Cluster expansion of a lattice gas on the hcp lattice: how to share the energy among clusters

The infinite hcp lattice consists of the integer points (x, y, z) with x − y ≡ 0 mod 3 for even z and x − y ≡ 1 mod 3 for odd z, with metric R² = x² + xy + y² + 2z². Each site has an occupation n = 0 or 1, and H = Σ V nᵢnⱼ + Σ W nᵢnⱼnₖ − Σ μ nᵢ, counting each pair once, with couplings labelled by symmetry class. W₁ acts on every image of the equilateral triangle (0,0,0), (1,1,0), (−1,2,0) (1 per site). W₂ acts on every image of the equilateral triangle (0,0,0), (1,1,0), (1,0,1) (6 per site).

class | R² | example | pairs per site
1 | 3 | (0,0,0) to (1,1,0), Δz = 0 | 3
1′ | 3 | (0,0,0) to (1,0,1), Δz = ±1 | 3
4 | 9 | (0,0,0) to (2,1,1), Δz = ±1 | 6

Bound the ground-state energy per site, E₀, for (V₁, V₁′, V₄, W₁, W₂, μ) = (8, 2, 1, −3, −3, 18), (8, 8, −2, 2, 1, 27) and (3, 3, −2, 1, 1, 16).

With spatial averages θ = ⟨n⟩, P = ⟨nᵢnⱼ⟩ and T = ⟨nᵢnⱼnₖ⟩, the energy per site is E = 3V₁P₁ + 3V₁′P₁′ + 6V₄P₄ + W₁T₁ + 6W₂T₂ − μθ. If a cluster's energy ε averages to E over its symmetry images, then E₀ ≥ min ε. Equal shares divide each coefficient by the number of such terms in the cluster. Optimized shares, from a linear program, move weight between terms that are congruent under the lattice's symmetries. Consistent marginals also allow differences of congruent products that are not in H, which average to zero too. Every bound is checked exactly on all states. The clusters need not be nested, and a site's letter also stands for its value.

sites | cluster | terms in θ, P₁, P₁′, P₄, T₁, T₂ | states up to symmetry
7 | a (0,0,0), b (1,1,0), c (−1,2,0), d (0,−1,1), e (1,0,1), f (−1,1,1), g (0,0,2) | 7, 6, 8, 2, 1, 8 | 80
10 | a (2,−1,0), b (0,0,0), c (3,0,0), d (1,1,0), e (−1,2,0), f (2,2,0), g (0,3,0), k (1,0,1), l (2,1,1), m (0,2,1) | 10, 15, 9, 6, 3, 12 | 208
12 | a (1,0,−1), b (−1,1,−1), c (0,2,−1), d (2,−1,0), e (0,0,0), f (−2,1,0), g (1,1,0), k (−1,2,0), l (0,3,0), m (1,0,1), o (−1,1,1), p (0,2,1) | 12, 15, 18, 12, 3, 24 | 484

For (8, 2, 1, −3, −3, 18), take particles only where 2x − 4y + 7z ≡ 0, 1, 2, 3, 6, 11 mod 14 (14-site cell, space group P6₃/m). Its moments (θ, P₁, P₁′, P₄, T₁, T₂) are (3/7, 1/7, 2/7, 1/14, 1/7, 1/7), so E₀ ≤ −36/7. The table gives a lowest state of each cluster under equal shares, and its lower bounds. Gaps, in brackets, are relative to the ordering energy (a uniformly random configuration’s energy minus this one’s), −21/8 + 36/7 = 141/56. An entry “same” repeats the bound to its left.

sites | lowest state | equal | optimized | marginals
7 | 1001111 | −69/7 (187%) | −21/4 (4.3%) | −120/23 (3.0%)
10 | 0110001001 | −83/15 (16%) | −21/4 (4.3%) | −36/7
12 | 111010110111 | −71/10 (78%) | −120/23 (3.0%) | same

So E₀ = −36/7. On 7 sites equal shares pick 1001111, which, averaged over the cluster's symmetries, gives ⟨b⟩ = 0 but ⟨g⟩ = 1, although these are congruent.

For (8, 8, −2, 2, 1, 27), take particles only where y + 2z ≡ 0, 1 mod 4 (8-site cell, space group Pnma). Its moments are (1/2, 1/6, 1/6, 1/3, 0, 0), so E₀ ≤ −19/2. Gaps, in brackets, are relative to the ordering energy, −7/2 + 19/2 = 6.

sites | lowest state | equal | optimized | marginals
7 | 0111001 | −143/7 (182%) | −105/11 (0.76%) | −19/2
10 | 0010111100 | −127/10 (53%) | −105/11 (0.76%) | −19/2
12 | 011101001011 | −913/60 (95%) | −19/2 | same

So E₀ = −19/2. On 7 sites equal shares pick 0111001, which gives ⟨e⟩ = 0 but ⟨g⟩ = 1.

For (3, 3, −2, 1, 1, 16), take vacancies only where x − y ≡ 0, 4 mod 9 (6-site cell, space group Cmcm). Its moments are (2/3, 4/9, 1/3, 5/9, 1/3, 1/9), so E₀ ≤ −28/3. Gaps, in brackets, are relative to the ordering energy, −45/8 + 28/3 = 89/24.

sites | lowest state | equal | optimized | marginals
7 | 0111001 | −1037/56 (248%) | −153/16 (6.2%) | −28/3
10 | 1110111111 | −27/2 (112%) | −153/16 (6.2%) | −28/3
12 | 111101001111 | −251/15 (200%) | −104/11 (3.3%) | −28/3

So E₀ = −28/3. On 7 sites optimized shares still allow 0000110 (1/16), 0011110 (1/4), 0111010 (1/8), 1000011 (1/8), 1010101 (1/4) and 1111001 (3/16), which give ⟨bce⟩ = 1/16 but ⟨bef⟩ = 1/8.

The linear programs for the two largest clusters took 0.09 s on 10 sites and 0.2 s on 12 sites.